Which solvable potential comes closest to the tanh-regularized Coulomb potential?

In the continuum in three dimensions, H = −½∇² + V(r) in atomic units, with V(r) = −tanh(2r)/r. With n radial nodes, bound the levels (n = 0, ℓ = 4), (n = 3, ℓ = 0), (n = 0, ℓ = 6) and (n = 2, ℓ = 3) by pointwise comparison with solvable potentials. Errors, in brackets, are relative to the binding energy.

Bounds are rounded outwards (lower ones down, upper ones up). Errors and the gap come from the printed numbers; errors marked "under" are worst cases, rounded up.

Let U be V plus the centrifugal term. If U − W ≥ c everywhere, min–max puts each level above c plus W's level, and U − W ≤ c puts it below. Each c is proved in interval arithmetic, for rounded parameters. Only some of the forms tried are listed. On each side the last is the best, leaving aside any that barely improves on a simpler one or whose fitted range far exceeds the state's radius. Errors are measured from the middle of the node count's interval.

For n = 0, ℓ = 4, U = −tanh(2r)/r + 10/r², and a validated node count gives −0.0200000001 < E < −0.0199999999.
- The Coulomb form, W = ½[s(s − 1)/r² − b/r], has the level ½[−b²/(2n + 2s)²]. With s = 5 and b = 2: W = 10/r² − 1/r and U − W ≥ 0, tightest at r = ∞. Adding ½[−(2/10)²] ≈ −0.020000000000 gives E ≥ −0.02000000000 (under 5×10⁻⁷%).
- From below, the search found no gain from moving s away from 5 in the Coulomb form.
- The oscillator form, W = ½[s(s − 1)/r² + b²r²], has the level ½[b(4n + 2s + 1)]. With s = 5 and b = 0.00611: W = 10/r² + 0.00001866605r² and U − W ≤ −0.05013, tightest at r ≈ 30. Adding ½[0.00611·11] ≈ 0.03361 gives E ≤ −0.0165 (18%).
- Kratzer, with s = 5.04 and b = 2.03: W = 10.1808/r² − 1.015/r and U − W ≤ 0.0003112, tightest at r ≈ 24. Adding ½[−(2.03/10.08)²] ≈ −0.0202787 gives E ≤ −0.019967 (0.17%).
The gap is 0.17%. At the radii below, the best lower curve is within 10⁻¹² of U. This is how far the other lies from it:
r | 13 | 19 | 27 | 36 | 47
probability inside r | 2% | 15% | 52% | 85% | 98%
Kratzer, above | 0.0002272 | 0.0000226 | 0.0000037 | 0.0000340 | 0.0000739

For n = 3, ℓ = 0, U = −tanh(2r)/r, and a validated node count gives −0.02936 < E < −0.02935.
- Coulomb, with s = 1 and b = 2: W = −1/r and U − W ≥ 0, tightest at r = ∞. Adding ½[−(2/8)²] ≈ −0.03125 gives E ≥ −0.0313 (6.6%).
- Oscillator, with s = 1 and b = 0.00237: W = 0.00000280845r² and U − W ≤ −0.02666, tightest at r ≈ 56. Adding ½[0.00237·15] ≈ 0.01778 gives E ≤ −0.0088 (70%).
- Kratzer, with s = 1.24 and b = 2.03: W = 0.1488/r² − 1.015/r and U − W ≤ 0.00038, tightest at r ≈ 20. Adding ½[−(2.03/8.48)²] ≈ −0.02865 gives E ≤ −0.0282 (3.9%).

For n = 0, ℓ = 6, U = −tanh(2r)/r + 21/r², and a validated node count gives −0.0102040817 < E < −0.0102040816.
- Coulomb, with s = 7 and b = 2: W = 21/r² − 1/r and U − W ≥ 0, tightest at r = ∞. Adding ½[−(2/14)²] ≈ −0.010204081633 gives E ≥ −0.01020408164 (under 6×10⁻⁷%).
- Oscillator, with s = 7 and b = 0.00242: W = 21/r² + 0.0000029282r² and U − W ≤ −0.02703, tightest at r ≈ 56. Adding ½[0.00242·15] ≈ 0.01815 gives E ≤ −0.0088 (14%).
- Kratzer, with s = 7.03 and b = 2.02: W = 21.19545/r² − 1.01/r and U − W ≤ 0.000128, tightest at r ≈ 39. Adding ½[−(2.02/14.06)²] ≈ −0.0103205 gives E ≤ −0.010192 (0.12%).

For n = 2, ℓ = 3, U = −tanh(2r)/r + 6/r², and a validated node count gives −0.0138888872 < E < −0.0138888871.
- Coulomb, with s = 4 and b = 2: W = 6/r² − 1/r and U − W ≥ 0, tightest at r = ∞. Adding ½[−(2/12)²] ≈ −0.01388888889 gives E ≥ −0.0138888889 (0.000013%).
- Oscillator, with s = 4 and b = 0.0016: W = 6/r² + 0.00000128r² and U − W ≤ −0.02051, tightest at r ≈ 73. Adding ½[0.0016·17] ≈ 0.01360 gives E ≤ −0.0069 (50%).
- Kratzer, with s = 4.04 and b = 2.01: W = 6.1408/r² − 1.005/r and U − W ≤ 0.0003613, tightest at r ≈ 0.32. Adding ½[−(2.01/12.08)²] ≈ −0.013843 gives E ≤ −0.01348 (2.9%).

By these comparisons, the step from (n = 3, ℓ = 0) up to (n = 0, ℓ = 4) is between 0.0082 and 0.0114, which proves their order.